Delsarte–Yudin and Cohn–Woo three-point bounds for 36 axes on ℝP⁴ with the Coulomb repulsion 1/r

N = 36 undirected axes in ℝ⁵ act as classical particles. Two at an angle θ have the distance r = sin θ. The energy E sums 1/r over all 630 pairs, and E₀ is its minimum.

Bounds are rounded outwards (lower ones down, upper ones up). The percentages that pairs and triples leave or close come from the printed bounds, and shares of the slack are rounded so that they add up.

With t = cos²θ, a pair has f(t) = 1/(1 − t)^(1/2). The zonal polynomials of ℝP⁴ are P₁ = (5t − 1)/4, P₂ = (21t² − 14t + 1)/8, P₃ = (429t³ − 495t² + 135t − 5)/64, P₄ = (2431t⁴ − 4004t³ + 2002t² − 308t + 7)/128, … By the addition theorem, each structure factor S_k = 1 + (1/18) Σ_pairs P_k(t) is a sum of squares. For h = Σ c_k P_k,
E = 648 c₀ − 18 h(1) + Σ_pairs (f − h) + 18 Σ_(k≥1) c_k S_k,
so E₀ ≥ 648 c₀ − 18 h(1) if h ≤ f and c₁, c₂, … ≥ 0.

Where should h touch f? The uniform moments are ⟨t^j⟩ = 1/5, 3/35, 1/21, 1/33, … If S₁ to S_m vanished, a particle's 35 partners would have Σ t^j = 36⟨t^j⟩ − 1 = 31/5, 73/35, 5/7, 1/11, … up to j = m. Rule m, the Gauss or Radau quadrature for these sums, puts w partners at each root t of a polynomial. As f's derivatives are nonnegative, its Hermite interpolant there is an h ≤ f. Each has c_k ≥ 0, and proves E₀ ≥ 18 Σ w f. The last column is the rule's own 1 + Σ w P_(m+1)(t), which no real configuration can make negative. All entries are calculated from the unrounded t and w.
m | polynomial | t (w) | f(t) | lower bound | S_(m+1)
1 | 175t − 31 | 0.177 (35) | 1.102 | 694.5 | −2.6
2 | t(217t − 73) | 0 (16.57), 0.336 (18.43) | 1.000, 1.228 | 705.496 | −0.085
3 | 441t² − 154t + 1 | 0.007 (17.24), 0.343 (17.76) | 1.003, 1.233 | 705.643 | 2.9
At m = 4, the rule has a root outside (0, 1). Rule 3 has S₅ = −0.056, S₆ = 0.83, S₇ = 1.5, S₈ = 1.0, S₉ = 0.59. Imposing S_k ≥ 0 up to k = 16 gives 705.669.

For an explicit h of degree 3, round the nodes to 0.01, 0.01, 0.34, 0.34 (doubled where h is tangent). Calculated unrounded and shown to 6 decimals, f's divided differences are
order 0: 1.005038, 1.005038, 1.230915, 1.230915
order 1: 0.507595, 0.684476, 0.932511
order 2: 0.536004, 0.751622
order 3: 0.653389
h = 1.005038 + 0.507595(t − 0.01) + 0.536004(t − 0.01)² + 0.653389(t − 0.01)²(t − 0.34)
= 0.999993 + 0.501383t + 0.300784t² + 0.653389t³
= 1.157165 + 0.79912 P₁ + 0.401788 P₂ + 0.097475 P₃.
Here f − h = (t − 0.01)²(t − 0.34)² f⁽⁴⁾(ξ)/24 ≥ 0, h(1) = 2.45555 and E₀ ≥ 705.64.

Could real particles follow rule 3? Call its shells A, B. The polynomials ℓ_a = Σ ℓ_ak P_k that are 1 on shell a and 0 on the others are 0.4244 − 2.3812 P₁, 0.5756 + 2.3812 P₁. Sums of their products would be uniform averages, so a pair in shell c, at t, would carry 36 Σ ℓ_ak ℓ_bk P_k(t)/n_k − ℓ_a(1)δ_bc − ℓ_b(1)δ_ac triangles with the other sides a and b, where n_k = 1, 14 counts harmonics. The table uses the unrounded t and ℓ.
ab on c | Gram determinant (best signs) | count
AA on A | 0.981 | 6.874
AB on A | 0.652 | 9.362
BB on A | 0.364 | 8.403
AA on B | 0.652 | 9.083
AB on B | 0.364 | 8.152
BB on B | 0.373 | 8.612
The counts aren't all integers.

For three distinct particles x, y, z let u = x·y, v = x·z, p = y·z − uv and q = (1 − u²)(1 − v²). The zonal polynomials of the azimuths about x become Q₀ = 1, Q₁ = p, Q₂ = (4p² − q)/3, Q₃ = 2p³ − pq, Q₄ = (16p⁴ − 12p²q + q²)/5, Q₅ = (16p⁵ − 16p³q + 3pq²)/3, … Averaged over triples, for i, j of the parity of k, M_k[i, j] = 34⟨u^i v^j Q_k⟩ + ⟨u^(i+j) (1 − u²)^k⟩ is positive semidefinite, by the same addition theorem, and the Gram determinant requires q ≥ p². A semidefinite program adds this up to total degree D, and interval arithmetic verifies its bound.
D | moments | nearest shells t (w) with w > 0.06, uncertified | lower bound | seconds
12 | 33 | 0 (4.5), 0.01 (12.9), 0.34 (17.6) | 705.674 | 0.7
16 | 63 | 0.0002 (8.8), 0.02 (8.8), 0.21 (1.3), 0.35 (16.1) | 705.846 | 1.0
20 | 107 | 0.001 (10.9), 0.03 (5.6), 0.08 (2), 0.35 (10.7), 0.37 (5.8) | 705.894 | 4.2
24 | 168 | 0.01 (14.8), 0.09 (4), 0.36 (16.2) | 705.910 | 35

The best of 1000 numerical descents has, numerically, 6 kinds of site (12 + 12 + 4 + 3 + 3 + 2), with t from 0 to 0.466. Its verified energy gives 705.910 ≤ E₀ ≤ 706.257. Random positions average 742.20, so the correlation energy (the amount that the upper bound saves) is 35.94. Pairs alone leave 1.6% of the correlation energy. Triples close 0.9% of that at D = 12, 30.1% at D = 16, 38.3% at D = 20 and 41.0% at D = 24, leaving 0.97%.

At D = 16 the gain over pairs (uncertified) falls to 74% without q ≥ p², 51% without M₁, 82% without M₂, 81% without M₃ and 38% without M₄. It stays above 95% without any one of M₀ and M₅. These tests don't cover the other constraints. At D = 24, S₁ to S₇ are 0, 0, 0.14, 2.6, 0.30, 0.69, 1.4 in the relaxed optimum (where 0 means under 10⁻⁴) and 0.00019, 0.018, 0.20, 2.5, 0.25, 0.97, 1.1 in the trial. On the trial, the certificate's slack comes from penalized triangles (32%), M₄ (19%), M₂ (14%), M₃ (12%), M₆ (8%) and smaller terms (15%). No pair's slack can exceed the gap, so interval bounds on it show that a ground state has every r ≥ 0.18.